Handy–Bessis bounds for the potential −5/r + 0.5r⁶ (three dimensions, ℓ = 0)

A particle in three dimensions has H = p² + V(r), with V = −5/r + 0.5r⁶ and ħ = 2m = 1. Its angular momentum is ℓ = 0. Bound the lowest level of this sector, E₀.

Bounds, including derived ones, are rounded outwards (lower ones down, upper ones up). Widths and widening factors come from the printed numbers.

The reduced radial function u obeys −u″ + Uu = Eu, with U = V, and vanishes at the origin like r. The lowest state has no node, so μₜ = ∫rᵗ Gu dr, with G = r, are the moments of a positive measure. For a test function Gh, (H − E)Gh = GR with
  R = −h″ − 2r⁻¹h′ + (0.5r⁶ − 5r⁻¹ − E)h.
At E = E₀, ∫GRu dr = 0. Taking h = rᵗ gives
  0.5μₜ₊₆ − Eμₜ − 5μₜ₋₁ − t(t + 1)μₜ₋₂ = 0
With μ₀ = 1, in terms of E, μ₁, μ₋₁, μ₂ and μ₃,
  μ₆ = 2E + 10μ₋₁
  μ₇ = 10 + 2Eμ₁ + 4μ₋₁
  μ₈ = 12 + 10μ₁ + 2Eμ₂
  μ₉ = 24μ₁ + 10μ₂ + 2Eμ₃

Their Hankel matrix must be positive, also when weighted by r⁻¹. For instance,
  μ₄μ₆ − μ₅² = 2Eμ₄ + 10μ₄μ₋₁ − μ₅² ≥ 0
  μ₅μ₇ − μ₆² = −4E² + 10μ₅ − 40Eμ₋₁ + 2Eμ₁μ₅ + 4μ₅μ₋₁ − 100μ₋₁² ≥ 0
Where that fails, some h has R > 0, which the integral above forbids at E₀. At E = −9,
  h = r⁴ − 5r³ + 9.6r² − 8.6r + 3.4
  h′ = 4r³ − 15r² + 19.2r − 8.6
  h″ = 12r² − 30r + 19.2
  R = 0.5r¹⁰ − 2.5r⁹ + 4.8r⁸ − 4.3r⁷ + 1.7r⁶ + 9r⁴ − 50r³ + 91.4r² − 65.4r + 16 + 0.2r⁻¹
R is positive for r > 0, with minimum 0.31 at r ≈ 0.660. As h > 0 too, the local energy E + R/h exceeds E, and E₀ > −9 (Barta).
At E = −4,
  h = r⁴ + 400r³ − 2000r² + 3500r − 2080
  h′ = 4r³ + 1200r² − 4000r + 3500
  h″ = 12r² + 2400r − 4000
  R = 0.5r¹⁰ + 200r⁹ − 1000r⁸ + 1750r⁷ − 1040r⁶ + 4r⁴ + 1595r³ − 10020r² + 19200r − 13820 + 3400r⁻¹
R is positive for r > 0, with minimum 76 at r ≈ 0.648. Here h changes sign at r ≈ 1.39. Kept only where h < 0, so that hR < 0, the test function is a trial state of energy below E, so E₀ < −4.
The table has the best bounds found as more moments are used, each with an exactly checked h. Diagonalization guides the search for E. The interval's width is relative to the first excitation energy in this sector, E₁ − E₀ ≈ 10.1.

moments up to | matrix size | E₀ | width | seconds
r⁶ | 4 | none | — | 0.01
r⁸ | 5 | ≥ −25.1 | — | 0.02
r¹⁰ | 6 | [−7.9, −4.3] | 0.36 | 0.02
r¹² | 7 | [−6.09, −5.78] | 0.031 | 0.03
r¹⁴ | 8 | [−6.005, −5.983] | 0.0022 | 0.03
r¹⁶ | 9 | [−5.9993, −5.99827] | 1.0×10⁻⁴ | 0.04
r²⁰ | 11 | [−5.998543, −5.998485] | 5.7×10⁻⁶ | 0.06
r²⁴ | 13 | [−5.9984986, −5.9984963] | 2.3×10⁻⁷ | 0.1

With moments up to r¹²: leaving out the matrix weighted by r⁻¹ widens the interval to [−6.09, 4.4], by a factor of 34. Any positive factor may multiply both the measure and the test function, which changes the recursion. With moments up to r¹², and factors scaled to the diagonalized state's size:

factor | E₀ | width
exp(−r) | [−6.016, −5.988] | 0.0028
exp(−3r) | [−6.017, −5.956] | 0.0060
exp(−7r) | [−6.048, −5.55] | 0.049
exp(−r²) | [−6.10, −5.82] | 0.028
exp(−2r²) | [−6.08, −5.88] | 0.020
exp(−5r²) | [−254.8, −4.7] | 25

With the factor exp(−r),
  R = −h″ + (2 − 2r⁻¹)h′ + (0.5r⁶ − 1 − 3r⁻¹ − E)h
  0.5μₜ₊₆ − [1 + E]μₜ + (2t − 3)μₜ₋₁ − t(t + 1)μₜ₋₂ = 0
At E = −6.1,
  h = r⁴ − 5r³ + 11.7r² − 16.5r + 10.99
  h′ = 4r³ − 15r² + 23.4r − 16.5
  h″ = 12r² − 30r + 23.4
  R = 0.5r¹⁰ − 2.5r⁹ + 5.85r⁸ − 8.25r⁷ + 5.495r⁶ + 5.1r⁴ − 20.5r³ + 24.67r² − 12.45r + 2.349 + 0.03r⁻¹
R is positive for r > 0, with minimum 0.12 at r ≈ 1.51. Also h > 0, so E₀ > −6.1.
At E = −5.984,
  h = r⁶ − 2r⁵ − 19r⁴ + 95.4r³ − 217.5r² + 308.4r − 206.28
  h′ = 6r⁵ − 10r⁴ − 76r³ + 286.2r² − 435r + 308.4
  h″ = 30r⁴ − 40r³ − 228r² + 572.4r − 435
  R = 0.5r¹² − r¹¹ − 9.5r¹⁰ + 47.7r⁹ − 108.75r⁸ + 154.2r⁷ − 98.156r⁶ − 0.968r⁵ − 150.696r⁴ + 440.4736r³ − 417.82r² + 174.7656r − 31.49952 + 2.04r⁻¹
R is positive for r > 0, with minimum 0.10 at r ≈ 1.34. Here h changes sign at r ≈ 2.04, so E₀ < −5.984.

moments up to | E₀ with this factor | width | seconds
r⁶ | none | — | 0.01
r⁸ | [−9.4, −3.4] | 0.59 | 0.02
r¹⁰ | [−6.07, −5.62] | 0.045 | 0.02
r¹² | [−6.016, −5.988] | 0.0028 | 0.03
r¹⁴ | [−6.0012, −5.9940] | 7.1×10⁻⁴ | 0.03
r¹⁶ | [−5.9992, −5.9977] | 1.5×10⁻⁴ | 0.04
r²⁰ | [−5.998516, −5.99844] | 7.5×10⁻⁶ | 0.06
r²⁴ | [−5.9984979, −5.9984945] | 3.4×10⁻⁷ | 0.1

Together, these bounds put E₀ in [−5.9984979, −5.9984963].

Perturbation theory about the Coulomb potential −6/r, whose lowest state is r exp(−3r), multiplies that state by 1 + h₁ + h₂ + …, with
  h₁ = (34020r − 2450r² − 2450r³ − 2205r⁴ − 1764r⁵ − 1260r⁶ − 810r⁷)/68040
Its partial sums, of the terms as rounded, compare with the best bounds on E₀ as follows.

order | energy term | sum | (sum − nearer bound)/(E₁ − E₀)
0 and 1 | −937/162 ≈ −5.784 | −5.784 | 0.021
2 | ≈ −0.736 | −6.520 | −0.052
3 | ≈ 30.105 | 23.585 | 2.9
4 | ≈ −8631.686 | −8608.101 | −850

Let E* be the lowest level for ℓ = 1. With test functions r² exp(−r) h,
  R = −h″ + (2 − 4r⁻¹)h′ + (0.5r⁶ − 1 − r⁻¹ − E)h
  0.5μₜ₊₆ − [1 + E]μₜ + (2t − 1)μₜ₋₁ − t(t + 3)μₜ₋₂ = 0
  μ₆ = 2 + 2E + 2μ₋₁
  μ₇ = −2 + 2μ₁ + 2Eμ₁ + 8μ₋₁
  μ₈ = 20 − 6μ₁ + 2μ₂ + 2Eμ₂
At E = 1,
  h = r⁴ + 30r³ − 86r² − 60r + 216.6
  h′ = 4r³ + 90r² − 172r − 60
  h″ = 12r² + 180r − 172
  R = 0.5r¹⁰ + 15r⁹ − 43r⁸ − 30r⁷ + 108.3r⁶ − 2r⁴ − 53r³ + 294r² − 678r + 366.8 + 23.4r⁻¹
R is positive for r > 0, with minimum 1.0 at r ≈ 1.05. Also h > 0, so E* > 1.
At E = 2.3,
  h = r⁴ − 7r³ + 15r² − 6r − 7.4
  h′ = 4r³ − 21r² + 30r − 6
  h″ = 12r² − 42r + 30
  R = 0.5r¹⁰ − 3.5r⁹ + 7.5r⁸ − 3r⁷ − 3.7r⁶ − 3.3r⁴ + 30.1r³ − 112.5r² + 190.8r − 131.58 + 31.4r⁻¹
R is positive for r > 0, with minimum 0.40 at r ≈ 1.50. Here h changes sign at r ≈ 1.78, so E* < 2.3.
Moments up to r²⁴ put E* in [1.494000, 1.494026], and E* − E₀ in [7.4924963, 7.4925239].